Choosing moments to bound the energy of an eight-site piece of the triangular lattice in the attractive Hubbard model

The sites, with one orbital each, lie on a triangular grid:

 1           2
   3   4   5   6
     7   8

The 11 nearest-neighbour bonds are 3–4–5–6, 7–8, 1–3, 2–5, 2–6, 3–7, 4–7, 4–8 and 5–8. The Hamiltonian is H = −t Σ hᵢⱼ + U Σ nᵢ↑nᵢ↓, where hᵢⱼ = Σσ (c†ᵢσ cⱼσ + h.c.) hops along a bond. Here t = −1 and U = −6, so energies are in units of |t|.

E₀ is the lowest energy of this finite lattice model with eight electrons. Which of 11 families of constraints raise a lower bound on it most cheaply?

Bounds are rounded outwards (lower ones down, upper ones up), and in the table of candidates, shares between 1.5% and 2% are rounded down. Unless stated otherwise, gaps and percentages come from the printed numbers.

The one-electron levels are −1.848, −1.762, −1, −0.765, −0.363, 0.765, 1.848 and 3.125, so eight free electrons close a shell below a gap of 0.402, at a total of −10.75. With the interaction, the best determinant found gives E₀ ≤ −26.8594, and a Lanczos vector of spin 0 over 4900 determinants gives E₀ ≤ −28.1705. Their difference, 1.3111, serves as the correlation energy.

A ground state makes the matrix ⟨A†B⟩ positive semidefinite for A, B in any list of operators, and has ⟨A†(Σnᵢ − 8)⟩ = 0, so the least ⟨H⟩ under these conditions is a lower bound. The first list has 1, cᵢσ, nᵢ, nᵢ↑nᵢ↓, cᵢ↑cᵢ↓, the spins Sᵢ and their adjoints. Averaging over spin rotations and the symmetry (2↔6) leaves 167 unknown moments, and the bound is −34.7494, which up to rounding is the free value plus U for four pairs. No state has the optimal moments found. They make site 2 empty, single and double with probabilities p₀ = 0.426, p₁ = 0.000 and p₂ = 0.574, for which Cauchy–Schwarz limits √(⟨h₂₅⟩² + ⟨h₂₆⟩²) to √(8p₁)(√p₀ + √p₂) = 0.00, yet they have √(0.763² + 1.704²) = 1.87.

At site 3 the equations of motion are
  [c₃↑, H] = c₁↑ + c₄↑ + c₇↑ − 6n₃↓c₃↑,
  [n₃↓c₃↑, H] = −6n₃↓c₃↑ + (n₃↓c₁↑ − S⁻₃c₁↓ + c†₁↓c₃↑c₃↓) + (n₃↓c₄↑ − S⁻₃c₄↓ + c†₄↓c₃↑c₃↓) + (n₃↓c₇↑ − S⁻₃c₇↓ + c†₇↓c₃↑c₃↓).
They suggest some of these 11 candidates, each taken together with adjoints, spin-rotated images and i ↔ j:
- Hubbard operators: nᵢ↓cᵢ↑ on the 8 sites
- singlet pairs: cᵢ↑cⱼ↓ − cᵢ↓cⱼ↑ on the 11 bonds
- triplet pairs: cᵢ↑cⱼ↑ on the 11 bonds
- spin-dressed electrons: Sᶻᵢcⱼ↑ + S⁻ᵢcⱼ↓ on the 11 bonds
- charge-dressed electrons: nᵢcⱼ↑ on the 11 bonds
- pair-dressed holes: c†ⱼ↓cᵢ↑cᵢ↓ on the 11 bonds
- electron triples: cᵢ↑cᵢ↓cⱼ↑ on the 11 bonds
- spin twists: Sᵢ×Sⱼ on the 11 bonds
- distant spin dressings: Sᶻᵢcₖ↑ + S⁻ᵢcₖ↓ on the 9 pairs i, k two bonds apart
- distant pair dressings: c†ₖ↓cᵢ↑cᵢ↓ on the 9 pairs i, k two bonds apart
- two-site density matrices: ρ ⪰ 0 on the 11 bonds

Each round tries every candidate left. The table gives the share of the remaining gap that it closes, and in brackets the moments that it adds. Of those that close at least 2% and a third of the round's largest share, the best per added moment is kept. A row ends when its family is kept. We stop after six rounds. Figures for sets whose bounds aren't printed use unrounded values.

candidate | round 1 | round 2 | round 3 | round 4 | round 5 | round 6
Hubbard operators | 84% (65) | 73% (36)
singlet pairs | 0% (117) | 17% (98) | 1.6% (98) | 0% (98) | 0% (69) | 0.3% (53)
triplet pairs | 0% (38) | 5% (38) | 0.1% (38) | 0% (38) | 0% (38) | 0% (38)
spin-dressed electrons | 65% (275) | 29% (246) | 20% (323) | 28% (489) | 25% (657) | 22% (765)
charge-dressed electrons | 0% (264) | 15% (235) | 48% (312)
pair-dressed holes | 0% (246) | 24% (227) | 24% (325) | 58% (489)
electron triples | 0% (236) | 9% (216) | 1.9% (216) | 0.2% (176) | 6% (80) | 3% (34)
spin twists | 0% (38) | 14% (38) | 0% (38) | 0% (38) | 0% (38) | 0% (38)
distant spin dressings | 11% (182) | 13% (182) | 3% (235) | 10% (432) | 5% (570) | 5% (644)
distant pair dressings | 0% (168) | 5% (168) | 5% (228) | 29% (425) | 22% (486)
two-site density matrices | 51% (29)

round | added | moments | largest block | seconds for the kept set | E₀ ≥ | gap/correlation energy
1 | two-site density matrices | 196 | 14 | 0.2 | −31.3617 | 243%
2 | Hubbard operators | 232 | 14 | 0.2 | −29.0259 | 65%
3 | charge-dressed electrons | 544 | 33 | 0.4 | −28.6136 | 34%
4 | pair-dressed holes | 1033 | 52 | 0.8 | −28.3570 | 14%
5 | distant pair dressings | 1519 | 66 | 1.5 | −28.3153 | 11%
6 | spin-dressed electrons | 2284 | 85 | 4.9 | −28.2830 | 8.6%

The pair-dressed holes work together with the two-site density matrices: they raise the bound by under 0.001 in round 1, but by 0.760 in round 2. Once the two-site density matrices are in, the gain from spin-dressed electrons falls from 4.267 to 0.935. Leaving one family out of the final set multiplies its gap by 1.00 (two-site density matrices), 10 (Hubbard operators), 3.2 (charge-dressed electrons), 2.1 (pair-dressed holes), 1.24 (distant pair dressings) and 1.29 (spin-dressed electrons).

Here are some uncertified moments of the optima found, beside the symmetry-averaged trial state's. Some spin correlations are left out.

moment | round 1 | round 2 | round 6 | trial state
⟨n₁⟩ | 1.028 | 0.545 | 0.362 | 0.257
⟨n₂⟩ | 0.931 | 1.086 | 1.077 | 1.123
⟨n₃⟩ | 0.970 | 1.017 | 1.016 | 1.034
⟨n₄⟩ | 1.194 | 1.225 | 1.308 | 1.313
⟨n₅⟩ | 0.961 | 1.034 | 1.115 | 1.166
⟨n₁↑n₁↓⟩ | 0.461 | 0.244 | 0.153 | 0.103
⟨n₂↑n₂↓⟩ | 0.413 | 0.486 | 0.480 | 0.499
⟨n₃↑n₃↓⟩ | 0.433 | 0.433 | 0.435 | 0.444
⟨n₄↑n₄↓⟩ | 0.539 | 0.524 | 0.569 | 0.572
⟨n₅↑n₅↓⟩ | 0.415 | 0.434 | 0.468 | 0.492
⟨h₁₃⟩ | −1.226 | −0.789 | −0.685 | −0.622
⟨h₂₅⟩ | −0.819 | −0.665 | −0.648 | −0.647
⟨h₂₆⟩ | −0.938 | −0.997 | −0.912 | −0.988
⟨h₃₄⟩ | −0.924 | −0.746 | −0.614 | −0.603
⟨h₃₇⟩ | −0.942 | −0.770 | −0.747 | −0.784
⟨S₁·S₃⟩ | – | – | −0.035 | −0.032
⟨S₂·S₅⟩ | – | – | −0.033 | −0.034
⟨S₂·S₆⟩ | – | – | −0.050 | −0.056
⟨S₃·S₄⟩ | – | – | −0.029 | −0.029

The mean occupations per one-electron orbital, each rounded on its own, are:

level | round 1 | round 2 | round 6 | trial state
−1.848 | 1.987 | 1.774 | 1.727 | 1.709
−1.762 | 1.972 | 1.738 | 1.667 | 1.640
−1.000 | 1.400 | 1.585 | 1.533 | 1.618
−0.765 | 1.478 | 1.322 | 1.381 | 1.381
−0.363 | 1.051 | 0.833 | 0.804 | 0.739
0.765 | 0.090 | 0.367 | 0.358 | 0.353
1.848 | 0.020 | 0.255 | 0.315 | 0.343
3.125 | 0.003 | 0.125 | 0.214 | 0.218

With the multipliers checked in interval arithmetic, the families kept give −28.2830 ≤ E₀ ≤ −28.1705. For other values of U, here is the bracket with the first list and Hubbard operators, and the share of it that one more family closes.

U | −8 | −2 | 1 | 2 | 4 | 8 | 16
E₀ ≤ | −35.289 | −15.613 | −8.790 | −7.133 | −4.795 | −2.806 | −1.485
E₀ ≥ | −36.339 | −16.055 | −9.046 | −7.905 | −6.277 | −4.316 | −2.538
singlet pairs | 0% | 0% | 0.1% | 6% | 7% | 9% | 9%
triplet pairs | 0% | 0% | 0% | 0% | 0% | 0% | 0%
spin-dressed electrons | 24% | 42% | 75% | 69% | 65% | 76% | 83%
charge-dressed electrons | 58% | 52% | 39% | 24% | 19% | 20% | 17%
pair-dressed holes | 27% | 25% | 19% | 15% | 12% | 10% | 6%
electron triples | 0% | 0% | 0% | 0% | 0% | 0% | 0%
spin twists | 0% | 0% | 0% | 0% | 0% | 0% | 0%
distant spin dressings | 1% | 11% | 25% | 14% | 11% | 10% | 7%
distant pair dressings | 5% | 12% | 10% | 3% | 1% | 1% | 0.1%
two-site density matrices | 17% | 10% | 7% | 12% | 12% | 16% | 19%